Magnetization steps of spins 1 on an 11-site fragment of the body-centred cubic lattice

All 11 sites have spin s = 1. H = Σ J Sᵢ·Sⱼ over 18 bonds:
J = 1 on 1–4, 1–5, 1–6, 2–4, 2–6, 2–7, 3–5, 3–6, 3–8, 4–9, 5–10, 6–9, 6–10, 6–11, 7–9, 7–11, 8–10, 8–11
Bound the lowest energy E(S) of each total spin. With M the total Sᶻ, which M are provably the ground state's in H − hM?

Bounds on E(S) are rounded outwards (lower ones down, upper ones up), and the largest ε is rounded up. Gaps, steps and percentages come from the printed numbers.

The polarized state has E(11) = 18×1 = 18. A magnon Σ uᵢS⁻ᵢ lowers this by ε if εuᵢ = Σⱼ J sⱼ(uᵢ − uⱼ). Here Σⱼ J sⱼ is 3 on {1…5,7…11} and 6 on {6}, which leads to ε(ε − 1)(ε − 3)⁴(ε − 5)(ε² − 6ε + 7)(ε² − 12ε + 33) = 0. The largest ε is the top root of ε² − 12ε + 33, just under 7.7321. With each spin split into 2s spins 1/2, magnons are bosons whose hard cores and SᶻSᶻ repulsion (J > 0) only raise the energy, so E(11 − k) ≥ 18 − 7.7321k, and ε is the saturation field.

For S = 9, split H − 6.5M into solvable pieces, whose minima add up to a lower bound. S(A) sums the spins on the sites A, and a ⊗ b → c gives the sizes of two spins and of their sum. M′ is a piece's own M:
  0.5 S₁·S₄ − M′ is least at 1 ⊗ 1 → 1: 0.5×(−1) − 1×1 = −1.5; likewise S₁·S₅, S₇·S₁₁ and S₈·S₁₁
  0.5 S₁·S(4,5) − 1.5M′ is least at 1 ⊗ 2 → 2: 0.5×(−1) − 1.5×2 = −3.5; likewise S₁₁·S(7,8)
  0.75 S₆·S(2,9) − 1.75M′ is least at 1 ⊗ 2 → 2: 0.75×(−1) − 1.75×2 = −4.25; likewise S₆·S(3,10)
  0.25 S₆·S(1,2,11) − 0.75M′ is least at 1 ⊗ 3 → 2: 0.25×(−4) − 0.75×2 = −2.5; likewise S₆·S(1,3,11), S₆·S(1,9,11) and S₆·S(1,10,11)
  S(2,9)·S(4,7) − 4M′ is least at 2 ⊗ 2 → 3: 0 − 4×3 = −12; likewise S(3,10)·S(5,8)
Bonds in several pieces get their full J: 2×0.5 = 1 on 1–4; 4×0.25 = 1 on 1–6; 0.75 + 0.25 = 1 on 2–6 (and bonds equivalent by symmetry). The pieces' fields total 1.5 + 2×1 + 4×0.75 = 6.5 on 1, 11; 4 + 1.75 + 0.75 = 6.5 on 2, 3, 9, 10; 4 + 1.5 + 1 = 6.5 on 4, 5, 7, 8; 2×1.75 + 4×0.75 = 6.5 on 6. The sum is −4×1.5 − 2×3.5 − 2×4.25 − 4×2.5 − 2×12 = −55.5, so at M = S, E(S) ≥ −55.5 + 6.5S.

A moment bound minimizes ⟨H⟩ requiring only ⟨O†O⟩ ≥ 0 for spin polynomials O of a given degree (at degree 3, scalars and vectors on connected sites), and that S² acts as S(S+1) in the moments used. From degree 2 it also uses two facts about a sector's lowest state: ⟨[H, Sᵢ·Sⱼ×Sₖ]⟩ = 0, and ⟨[O, [H, O]]⟩ ≥ 0 for O = Σ c Sᵢ·Sⱼ. At S = 9 the sizes are 14 (<0.1 s), 250 (0.2 s) and 1114 (2 s) moments. Certified bounds on E(S), with the pieces retuned for each S:
S | multiplets | magnons ≥ | pieces ≥ | degree 1 ≥ | degree 2 ≥ | degree 3 ≥ | trial ≤
10 | 10 | 10.267 | 10.200 | −5.728 | 10.205 | 10.267 | 10.268
9 | 55 | 2.535 | 3.000 | −11.445 | 3.557 | 3.697 | 3.703
8 | 209 | −5.197 | −3.000 | −16.536 | −1.867 | −1.646 | −1.607
7 | 605 | −12.929 | −8.600 | −21.026 | −6.593 | −6.355 | −6.297
6 | 1397 | −20.661 | −13.000 | −24.932 | −10.692 | −10.455 | −10.390
5 | 2640 | −28.393 | −17.000 | −28.266 | −14.193 | −13.972 | −13.908
4 | 4125 | −36.125 | −19.667 | −31.035 | −17.106 | −16.915 | −16.856
3 | 5313 | −43.857 | −22.334 | −33.245 | −19.434 | −19.282 | −19.234
2 | 5500 | −51.589 | −23.000 | −34.899 | −21.177 | −21.067 | −21.032
1 | 4213 | −59.321 | −23.000 | −36.001 | −22.290 | −22.246 | −22.242
0 | 1585 | −67.054 | −23.000 | −31.421 | −20.184 | −20.042 | −20.019

Relative to the spectrum's width, about 18 + 22.242 = 40.242, the worst gaps to the trial energies are 117% for magnons (at S = 0), 7.7% for pieces (at S = 3), 40% for degree 1 (at S = 10), 0.75% for degree 2 (at S = 6) and 0.16% for degree 3 (at S = 6).

M = S is lowest wherever its trial energy − hS is below the lower bound − hS′ of every other spin S′. That proves these steps below saturation:
  M = 1 between h = 0 and −21.067 + 22.242 = 1.175
  M = 2 between h = −21.032 + 22.246 = 1.214 and −19.282 + 21.032 = 1.75
  M = 3 between h = −19.234 + 21.067 = 1.833 and −16.915 + 19.234 = 2.319
  M = 4 between h = −16.856 + 19.282 = 2.426 and −13.972 + 16.856 = 2.884
  M = 5 between h = −13.908 + 16.915 = 3.007 and −10.455 + 13.908 = 3.453
  M = 6 between h = −10.39 + 13.972 = 3.582 and −6.355 + 10.39 = 4.035
  M = 7 between h = −6.297 + 10.455 = 4.158 and −1.646 + 6.297 = 4.651
  M = 8 between h = −1.607 + 6.355 = 4.748 and 3.697 + 1.607 = 5.304
  M = 9 between h = 3.703 + 1.646 = 5.349 and 10.267 − 3.703 = 6.564
  M = 10 between h = 10.268 − 3.697 = 6.571 and 18 − 10.268 = 7.732
The widest of these, at 9/11 of the full M, spans 16% of the saturation field. With the upper and lower bounds swapped, the same test shows that S = 0 is never lowest at any h ≥ 0. The graph is bipartite, so Lieb–Mattis gives S = 1 at h = 0 without any numerics.